Flux 0 or π in the t–J model on the triangular necklace

Spin-½ electrons move on an infinite one-dimensional lattice with sites A, B and C in each cell, and the operators c are projected so that no site is doubly occupied. Each cell's bonds, with the far end's cell offset in brackets, are of three types:
  α (in triangles): A–B, A–C
  β (in triangles): B–C
  γ (backbone): A–A(1)
Coordination numbers are 4 for A, and 2 for B and C.

  H = Σ_bonds [−t T_ij + J(S_i·S_j − (1/4) n_i n_j)],

with T_ij = Σ_σ (c†_iσ c_jσ + h.c.), n_i = n_i↑ + n_i↓ and S_i the spin at i. Here t = 1 and J = 0.5. In a second model t has the opposite sign on B–C and A–A(1), in every cell. Which has the lower ground-state energy per site e, at n = 1/6, 1/3, 1/2, 2/3 and 5/6 electrons per site?

Bounds are rounded outwards (lower ones down, upper ones up). Gaps come from the printed numbers.

Only the product of signs around a ring matters. The mean diagonal element of the k-th power of the matrix −t_ij sums closed walks of k steps. For k = 2 to 5 it is 8/3, −2, 40/3 and −50/3 in the first model, and 8/3, 2, 40/3 and 50/3 in the second, so rings of three sites tell them apart.

Lower bounds come from Anderson's argument. In a symmetry-averaged state equivalent terms have equal means, so one cell of H − μ Σ n_i has the same mean as any cluster operator h with the same total coefficient for each type of term. That mean is at least the lowest level of h over all particle numbers. The equivalent sites are B ~ C. In the second model the symmetries may change signs of c, so within a type a hopping on a reversed bond counts with a minus sign. The coefficients are optimized on the sites A0 A1 B1 C1 A2, and then on A0 B0 C0 A1 B1 C1 A2 B2 C2 A3, there with T_ij and S_i·S_j allowed on further pairs, in 10 s a point. Sites are named by position, so B1 is site B of cell 1. Upper bounds are from matrix-product states of bond dimension up to 56. The gap between the two is given relative to the energy that the upper bound gains over uncorrelated sites, filled at random.

For the first model at n = 1/2, with sites numbered from 1 as listed, the coefficients on five sites, at μ = −0.27, round to
  h = −2(T_23 + T_24)/2 − T_34 − (T_12 + T_25)/2 + (S_2·S_3 + S_2·S_4)/2 + 0.5 S_3·S_4 + 0.5(S_1·S_2 + S_2·S_5)/2 − 0.25(n_2 n_3 + n_2 n_4)/2 − 0.125 n_3 n_4 − 0.125(n_1 n_2 + n_2 n_5)/2 − 0.09(n_1 + n_5)/2 + 0.36 n_2 + 0.54(n_3 + n_4)/2.
With 0, 1, 2, … electrons the lowest levels are about 0.00, −1.80, −2.389, −2.387, −2.16, −0.32. The proved minimum gives e ≥ [−2.3887 − 0.27 × 1.5]/3 ≥ −0.9313. A separate certificate, not shown, has less rounded coefficients, and its own minimum over all particle numbers gives −0.9309.

For the second, the coefficients on five sites, at μ = −0.96, round to
  h = −2(T_23 + T_24)/2 + T_34 + (T_12 + T_25)/2 + (S_2·S_3 + S_2·S_4)/2 + 0.5 S_3·S_4 + 0.5(S_1·S_2 + S_2·S_5)/2 − 0.25(n_2 n_3 + n_2 n_4)/2 − 0.125 n_3 n_4 − 0.125(n_1 n_2 + n_2 n_5)/2 + 0.26(n_1 + n_5)/2 + 0.7 n_2 + 1.92(n_3 + n_4)/2.
The levels are about 0.00, −0.677, −0.717, −0.717, −0.33, 1.75. The proved minimum gives e ≥ [−0.7175 − 0.96 × 1.5]/3 ≥ −0.7192. A separate certificate with less rounded coefficients gives −0.7191.

The table's other lower bounds, including all those on 10 sites, come from separate certificates that are not shown. Unless stated otherwise, what follows uses the better lower bound in each row.
n | model | lower bound, 5 sites | lower bound, 10 sites | upper bound | uncorrelated sites | gap
1/6 | first | −0.4866 | −0.4592 | −0.4438 | −0.0046 | 3.5%
1/6 | second | −0.3789 | −0.3653 | −0.3436 | −0.0046 | 6.4%
1/3 | first | −0.8026 | −0.7478 | −0.7425 | −0.0185 | 0.73%
1/3 | second | −0.5591 | −0.5341 | −0.5083 | −0.0185 | 5.3%
1/2 | first | −0.9309 | −0.8727 | −0.8626 | −0.0417 | 1.2%
1/2 | second | −0.7191 | −0.6977 | −0.6732 | −0.0417 | 3.9%
2/3 | first | −0.9102 | −0.9046 | −0.9027 | −0.0741 | 0.23%
2/3 | second | −0.8056 | −0.7704 | −0.7654 | −0.0741 | 0.72%
5/6 | first | −0.7462 | −0.6920 | −0.6794 | −0.1157 | 2.2%
5/6 | second | −0.6506 | −0.6061 | −0.5910 | −0.1157 | 3.2%

The second energy minus the first lies, at
  n = 1/6: between −0.3653 + 0.4438 = 0.0785 and −0.3436 + 0.4592 = 0.1156, so the first model is lower.
  n = 1/3: between −0.5341 + 0.7425 = 0.2084 and −0.5083 + 0.7478 = 0.2395, so the first model is lower.
  n = 1/2: between −0.6977 + 0.8626 = 0.1649 and −0.6732 + 0.8727 = 0.1995, so the first model is lower.
  n = 2/3: between −0.7704 + 0.9027 = 0.1323 and −0.7654 + 0.9046 = 0.1392, so the first model is lower.
  n = 5/6: between −0.6061 + 0.6794 = 0.0733 and −0.5910 + 0.6920 = 0.101, so the first model is lower.
The 5-site bounds already decide n = 1/6, 1/3, 1/2, 2/3 and 5/6.